The ground-state spin of Cr₅Ni₂ as a pair of butterflies sharing a body site

Sites 1, 3 are Ni²⁺ (s = 1); sites 2, 4, 5, 6, 7 are Cr³⁺ (s = 3/2). H = Σ J Sᵢ·Sⱼ over 10 bonds (model values, cm⁻¹):
J = 20 on 1–2, 2–3, 2–4, 2–5, 2–6, 2–7
J = 16 on 1–4, 1–5, 3–6, 3–7
Without diagonalizing, which total spin from 1/2 to 19/2 has the least energy E(S)? M is the total Sᶻ.

Bounds are rounded outwards (lower ones down, upper ones up). Differences and the percentage come from the printed bounds.

Lieb–Mattis fails on the loop 1–2–4–1, with its 3 antiferromagnetic bonds. A best collinear state turns 4, 5, 6, 7 down and frustrates 1–2, 2–3, for an energy −336 + 2×60 = −216 and |M| = 5/2.

S(A) sums the spins on the sites A, and a ⊗ b → c gives the sizes of two spins and of their sum. In a coupled state Sᵢ acts as gᵢS(A) (projection theorem), with g = 1 at first. Joining A to B adds the energy K times the product S(A)·S(B), where K = Σ J gᵢgⱼ over the bonds between them:
  Align S(4,5) to 3: g = 1/2.
  Align S(6,7) to 3: g = 1/2.
  S₃ with S(6,7), 1 ⊗ 3 → 2: product (6 − 2 − 12)/2 = −4, K = 2×16×(1/2) = 16, energy −64; g scales by (2 − 4)/6 = −1/3 and 4/3.
  S₁ with S(4,5), 1 ⊗ 3 → 2: product (6 − 2 − 12)/2 = −4, K = 2×16×(1/2) = 16, energy −64; g scales by (2 − 4)/6 = −1/3 and 4/3.
  S(1,4,5) with S(3,6,7), 2 ⊗ 2 → 4: product (20 − 6 − 6)/2 = 4, K = 0, energy 0; g scales by 1/2 and 1/2.
  S(1,3…7) with S₂, 4 ⊗ 3/2 → 5/2: product (8.75 − 20 − 3.75)/2 = −7.5, K = 2×20×(−1/6) + 4×20×(1/3) = 20, energy −150.
So min E ≤ −2×64 − 150 = −278, with S = 5/2. DMRG finds nothing lower, which leaves E(5/2) ≤ −278. Any sector with a lower bound above that is out.

Split H − 45M into solvable pieces, whose minima add up to a lower bound. M′ is a piece's own M:
  7 S₁·S(4,5) − 27M′ is least at 1 ⊗ 3 → 3: 7×(−1) − 27×3 = −88; likewise S₃·S(6,7)
  9 S₂·S(4,5,6,7) − 9M′ is least at 3/2 ⊗ 6 → 9/2: 9×(−10.5) − 9×(9/2) = −135
  2 S₂·S(1,3…7) is least at 3/2 ⊗ 8 → 13/2: 2×(−13.5) = −27
  4.5 S(1,2,4)² − 9M′ is least at spin 0: 4.5×0 − 9×0 = 0; likewise S(1,2,5)², S(2,3,6)² and S(2,3,7)²
Bonds in several pieces get their full J: 2×9 + 2 = 20 on 1–2, 2–4; 9 + 7 = 16 on 1–4 (and bonds equivalent by symmetry). The pieces' fields total 27 + 2×9 = 45 on 1, 3…7; 5×9 = 45 on 2. Subtract the squares' s(s+1) terms, 171. The sum is −2×88 − 135 − 27 − 171 = −509, so at M = S, E(S) ≥ −509 + 45S. That reaches −278 at S ≈ 5.13, and excludes S ≥ 11/2.

A moment bound minimizes ⟨H⟩ requiring only ⟨O†O⟩ ≥ 0 for spin polynomials O of a given degree (at degree 3, scalars and vectors on connected sites), and that S² acts as S(S+1) in the moments used. Optimality adds two facts about a sector's lowest state: ⟨[H, Sᵢ·Sⱼ×Sₖ]⟩ = 0, and ⟨[O, [H, O]]⟩ ≥ 0 for O = Σ c Sᵢ·Sⱼ. Certified bounds on E(S) (costs are for S = 5/2), with a dash where one wasn't run:
S | multiplets | degree 1 (7 moments, <0.1 s) ≥ | degree 2 (61, <0.1 s) ≥ | + optimality (61, 0.1 s) ≥ | + degree 3 (209, 0.7 s) ≥ | trial ≤
1/2 | 144 | −283.82 | −218.01 | – | – | –
3/2 | 244 | −325.28 | −248.01 | −248.01 | −248.01 | −247.99
5/2 | 276 | −364.84 | −278.01 | −278.01 | −278.01 | −278.00
7/2 | 246 | −361.23 | −264.39 | −264.37 | −260.15 | −259.99
9/2 | 180 | −348.61 | −242.39 | – | – | –
11/2 | 109 | −327.95 | −212.27 | – | – | –
The spins not listed are already excluded.

Degree 1 removes none; degree 2 removes S = 1/2, 3/2, 7/2 and 9/2. E(5/2) is enclosed to 0.01 cm⁻¹ (0.0036% of 278). So the ground state has S = 5/2, as the collinear state suggests. The lowest level of another spin lies between −260.15 + 278 = 17.85 and −259.99 + 278.01 = 18.02 cm⁻¹ higher.

Uncertified mean ⟨Sᶻᵢ⟩ at M = S = 5/2 in the last relaxation (trial state in brackets): −0.60 (−0.60) on {1,3}, −1.07 (−1.07) on {2}, 1.19 (1.19) on {4,5,6,7}. Over all sites they add up to M, apart from rounding.